Gap of a frustration-free condensate with 4 modes

N bosons with annihilators a, b, c, d have the Hamiltonian H/N, where H = 2B₁†B₁ + B₂†B₂ + B₃†B₃ + B₄†B₄ + 2B₅†B₅ + B₆†B₆ + 2B₇†B₇ and
B₁ = a² − c²
B₂ = a² − cd
B₃ = 2ab − cd
B₄ = ad − 4b²
B₅ = 4b² − d²
B₆ = 2bc − d²
B₇ = cd − d²
Bound the least nonzero level Δ as N → ∞.

All bounds are rounded outwards (lower ones down, upper ones up). The percentage width comes from the printed bounds.

H is a sum of positive terms hᵢⱼ, one for each pair of particles. On monomials in the creation operators it acts by differentiation, and is an integer matrix. Two particles: H = [[6,0,0,0,0,−4,−1,0], [0,4,0,0,0,0,−2,0], [0,0,1,−8,0,0,0,0], [0,0,−4,96,0,0,0,−16], [0,0,0,0,4,0,0,−4], [−4,0,0,0,0,4,0,0], [−2,−2,0,0,0,0,4,−4], [0,0,0,−16,−2,0,−2,10]] on a²,ab,ad,b²,bc,c²,cd,d²; and H = 0 on any other pair. So a pair term has norm at most 99.202.

Upper bounds. A condensate φ on which every B vanishes has zero energy. Move one boson to an eigenvector of the weighted sum of ∇B∇Bᵀ/|φ|². That state is an eigenstate of H/N up to an error of order 1/√N, so each nonzero eigenvalue x is at least Δ. For example, by amplitudes a:b:c:d,
2:1:2:2 has [[56,−8,−44,−8], [−8,224,0,−104], [−44,0,52,−8], [−8,−104,−8,68]]/13, x(169x³ − 5200x² + 36736x − 53824) = 0, so Δ ≤ 1.989.

Lower bounds. H² sums products of pair terms that coincide (≥ 0), share one particle (T) or are disjoint (R ≥ 0). If T + tR ≥ κH for n particles and some fixed t, averaging over the n-subsets of N particles gives T + tR(n − 3)/(N − 3) ≥ κH(N − 2)/(n − 2). For large N the left side is at most H², so Δ ≥ κ/(n − 2).

Lower bounds on Δ as n grows. Knabe's version uses only the n-particle gap ε and the pair term's norm, and the other columns are κ/(n − 2):
n | largest matrix | gap ε of H ≥ | Knabe (ε − 99.202)/(n − 2) | t = 0 | t = 1 | t = 100 | seconds
3 | 20 | 0.8814 | none | fails (≈ −12) | fails (≈ −12) | fails (≈ −12) | 0.02
4 | 35 | 1.855 | none | fails (≈ −5.3) | fails (≈ −4.2) | 0.913 | 0.02
5 | 56 | 3.125 | none | fails (≈ −3.3) | fails (≈ −2.2) | 1.76 | 0.03
7 | 120 | 6.619 | none | fails (≈ −1.8) | fails (≈ −0.69) | 1.904 | 0.05
10 | 286 | 12.64 | none | fails (≈ −0.94) | 0.165 | 1.949 | 0.4

So 1.949 ≤ Δ ≤ 1.989, a width of 2.0% of the upper bound. A worst state (uncertified) at n = 10, t = 100 has mean composition 30:8:30:32%, against 31:8:31:31% (100% in all before rounding) for the best condensate above.